Closed-form bounds for a C₂₂H₁₆ non-Kekulé diradical with four hexagons in the Hubbard model

The molecule is C₂₂H₁₆, with the SMILES [CH2]c1cc2ccccc2c2cccc([CH]c3ccccc3)c12. Its 22 carbons, numbered in that order, have one π orbital each, and the 25 bonds are 1–2–…–21, 2–22, 4–9, 10–22, 14–22 and 16–21. The Hamiltonian is H = −t Σ hᵢⱼ + U Σ nᵢ↑nᵢ↓, where hᵢⱼ = Σσ (c†ᵢσ cⱼσ + h.c.) hops along a bond. Here t = 1 and U = 12, so energies are in units of t.

We bracket E₀, the lowest energy of this finite lattice model with 22 π electrons, from the bond graph and its spectrum. Working figures are rounded, while bounds come from interval arithmetic.

Bounds are rounded outwards (lower ones down, upper ones up), and working figures to the nearest. Gaps and percentages come from the printed bounds, and a percentage after “at least” is rounded down.

The graph is bipartite, with the 12 atoms 1, 3, 5, 7, 9, 11, 13, 15, 17, 19, 21 and 22 on one sublattice and 10 on the other, so by Lieb's theorem the ground state has spin 1. Its adjacency matrix A has two zero eigenvalues, and the others are ±x, where y = x² solves y¹⁰ − 25y⁹ + 265y⁸ − … + 600 = 0. So x = 2.50074, 2.17179, 1.97326, 1.66750, 1.48217, 1.22280, 1.15538, 1, 0.88126 and 0.74277. Dropping the repulsion gives E₀ ≥ −2Σx ≥ −29.596.

At half filling the repulsion equals 6Σ(nᵢ − 1)². Give each atom all of its repulsion and half of each hop. Its d neighbours act as one orbital with hopping √d/2, so that star's lowest energy is 3 − √(9 + d). With one of degree 1, 14 of degree 2 and seven of degree 3, E₀ ≥ −0.1623 − 14×0.3167 − 7×0.4642 = −7.8455.

Langer and Mattis's bound splits H − 66 by spin, into two copies of Tσ + 3Σsᵢ(nᵢσ − ½), where Tσ is one spin's hopping and sᵢ = 2nᵢ,−σ − 1 = ±1 is conserved. With s the diagonal matrix of those signs, each is at least −½tr√(A² + 9 − 3(As + sA)). Changing sign on one sublattice reverses only the last term, so by concavity it can be dropped:
E₀ ≥ 66 − tr√(A² + 9) ≈ 66 − 2(3.90560 + 3.70360 + 3.59079 + 3.43228 + 3.34617 + 3.23964 + 3.21479 + 3.16228 + 3.12676 + 3.09058) − 2×3 = −7.62498, and the certified bound is E₀ ≥ −7.625.

For upper bounds, let the two spins fill the negative levels of −A with opposite staggered potentials ±Δ. At Δ = 5.8, with ω = √(x² + Δ²), each eigenvalue ±x contributes −x²/ω to the hopping energy and Δ/ω to the total staggered moment.

x | eigenvalues | ω | x²/ω | Δ/ω
2.50074 | 2 | 6.3161 | 0.9901 | 0.9183
2.17179 | 2 | 6.1933 | 0.7616 | 0.9365
1.97326 | 2 | 6.1265 | 0.6356 | 0.9467
1.66750 | 2 | 6.0349 | 0.4607 | 0.9611
1.48217 | 2 | 5.9864 | 0.3670 | 0.9689
1.22280 | 2 | 5.9275 | 0.2523 | 0.9785
1.15538 | 2 | 5.9140 | 0.2257 | 0.9807
1.00000 | 2 | 5.8856 | 0.1699 | 0.9855
0.88126 | 2 | 5.8666 | 0.1324 | 0.9886
0.74277 | 2 | 5.8474 | 0.0944 | 0.9919
0.00000 | 2 | 5.8000 | 0.0000 | 1.0000

The hopping energy is −8.1794, and the moment per atom is m = 0.96879. Each atom's double occupancy is (1 − mᵢ²)/4, and uneven moments only lower the total, so this spin-density wave's repulsion is at most 66(1 − m²) ≈ 4.0554, and E₀ ≤ −4.123. A self-consistent unrestricted determinant reaches −4.126, with |n↑ − n↓| = 0.99 (1), 0.97 (3, 5, 6, 7, 8, 11, 12, 13, 15, 17, 18, 19, 20, 21) and 0.96 (2, 4, 9, 10, 14, 16, 22) on the atoms in brackets.

A product of singlets puts the six-electron ground state on the hexagons {4, 5, 6, 7, 8, 9}, {10, 11, 12, 13, 14, 22} and {16, 17, 18, 19, 20, 21} (at most −1.3998 each) and the two-electron one on 2–3 (6 − √40 = −0.3246), and leaves one electron on each of atoms 1 and 15. The other six bonds average to zero, so E₀ ≤ −4.523.

With the product of singlets, −7.625 ≤ E₀ ≤ −4.523, a gap of 69% of that state's binding energy from separate atoms. A matrix-product state of bond dimension 200 reaches −5.381, so at least 27% of that gap is on the upper side. The ground state is also a trial state at any other U′, with energy E₀ + (U′ − 12)D, where D = Σ⟨nᵢ↑nᵢ↓⟩. Langer and Mattis's bound is −12.200 at U′ = 6.5 and −3.446 at U′ = 28.5, so (−3.446 + 5.381)/16.5 ≤ D ≤ (−5.381 + 12.200)/5.5. The mean double occupancy D/22 therefore lies between 0.005 and 0.057.